Diffusion coefficient of a two-lane exclusion process

Each site of an infinite chain is a rung, with no particle (0), one in the upper (U) or lower (L) lane, or both (2). Strings of adjacent sites change at these rates:
U0 ⇌ 0U: 1 both ways
UL ⇌ 02: 2 both ways
20 ⇌ LU: 2 both ways
2L ⇌ L2: 4 both ways
U ⇌ L: 1/2 forward, 1/3 back
In equilibrium the sites are independent, and 0, U, L, 2 have probabilities 1/2, 1/6, 1/4, 1/12. Particles are conserved, so there is no gap: if nothing else is conserved, hydrodynamics predicts that a wave of small wave number k relaxes at the rate Dk². Bound the Green–Kubo coefficient D.

Bounds are rounded outwards (lower ones down, upper ones up). Percentages come from the printed bounds, and the one after “at least” is rounded down.

The density is 7/12, and the particle number's variance per site is χ = 59/144. By the Varadhan–Spohn formula, Dχ is the infimum of ΣPc(d + δG)². The sum is over the forward moves, of probability P, rate c and particle displacement d, and δG is the change in any weighted count G of local patterns. G = 0 gives Dχ ≤ (1/12) + (1/24)(2) + (1/24)(2) + (1/48)(4) = 1/3, so D ≤ 48/59.

Upper bounds. Let N count a pattern, with * for any site. Scaling one count optimally removes b²/A, where b = ΣPc·d·δG and A = ΣPc·δG². For G = N(2L) − N(L2), the flux Pc splits by (d, δG), apart from (0, 0), as (0, −1): 11/1728, (0, 1): 11/1728, (1, −2): 1/27, (1, −1): 1/27, (1, 0): 11/54, (1, 1): 1/18. The distinct gains from a pattern of up to 2 sites that contains no 0, alone or less its mirror image:
G | b | A | D ≤
N(UL) | −1/72 | 3/16 | 0.8111
N(U2) | −1/72 | 5/108 | 0.8034
N(L2) | 1/36 | 3/32 | 0.7935
N(LU) − N(UL) | 1/36 | 17/72 | 0.8056
N(2U) − N(U2) | 1/36 | 7/72 | 0.7942
N(2L) − N(L2) | −1/18 | 73/288 | 0.7839
Together, N(2L) − N(L2), N(LU) − N(UL) and N(2U) − N(U2) have A = [[219,81,−55], [81,204,−46], [−55,−46,84]]/864 and b = (−1/18, 1/36, 1/36). The weights −A⁻¹b = (0.254, −0.280, −0.273) remove b·A⁻¹b, and give D ≤ 0.7417.

Lower bounds. Take other reversible rates a, of either sign, on the same moves, such that forward minus backward rates in a window equal h(window less its last site) − h(window less its first). Then ΣPa·δG = 0 for every G, and Cauchy–Schwarz gives Dχ ≥ (ΣPad)²/Σ(Pa²/c).
With each rule padded to 2 sites (an odd extra site goes on the right), take a = 1 for U0→0U, 1 for UL→02, 1 for 20→LU, 1 for 2L→L2, and otherwise 0. Then h = [U] + [2], where brackets test a pattern. So Dχ ≥ (3/16)²/(25/192), and D ≥ 0.6589.
With each rule padded to 3 sites (an odd extra site goes on the right), take a = 47 for U00→0U0, 47 for U0U→0UU, 47 for U0L→0UL, 47 for U02→0U2, 62 for UL0→020, 62 for ULU→02U, 62 for ULL→02L, 62 for UL2→022, 62 for 200→LU0, 62 for 20U→LUU, 62 for 20L→LUL, 62 for 202→LU2, 72 for 2L0→L20, 72 for 2LU→L2U, 72 for 2LL→L2L, 72 for 2L2→L22, −9 for 0UU→0LU, −9 for 0UL→0LL, −15 for 0U2→0L2, 9 for UU0→UL0, −6 for UU2→UL2, 9 for LU0→LL0, −6 for LU2→LL2, 15 for 2U0→2L0, 6 for 2UU→2LU, 6 for 2UL→2LL, and otherwise 0. Then h = 47[U*] + 9[UU] + 9[UL] + 15[U2] − 6[LU] − 6[LL] − 10[L2] + 62[2*]. So Dχ ≥ (127/12)²/(4675/12), and D ≥ 0.7017.

Optimizing over all patterns, or all such rates, within a window:
sites | independent choices of a | D ≥ | D ≤ | seconds
2 | 1 | 0.6589 | 0.7417 | <0.01
3 | 3 | 0.7018 | 0.7291 | 0.03
4 | 15 | 0.7053 | 0.7258 | 0.6
5 | 59 | 0.7177 | – | 1

So 0.7177 ≤ D ≤ 0.7258, a width of 1.1% of the upper bound. The uncorrelated estimate G = 0 is too high by at least 12%. With the same rates at other densities (a on 4 sites, G on 3):
density | bound from G = 0 | D ≥ | D ≤
47/532 | 0.4527 | 0.4376 | 0.4403
17/70 | 0.5534 | 0.5102 | 0.5183
11/10 | 1.307 | 1.121 | 1.174
69/44 | 1.844 | 1.674 | 1.733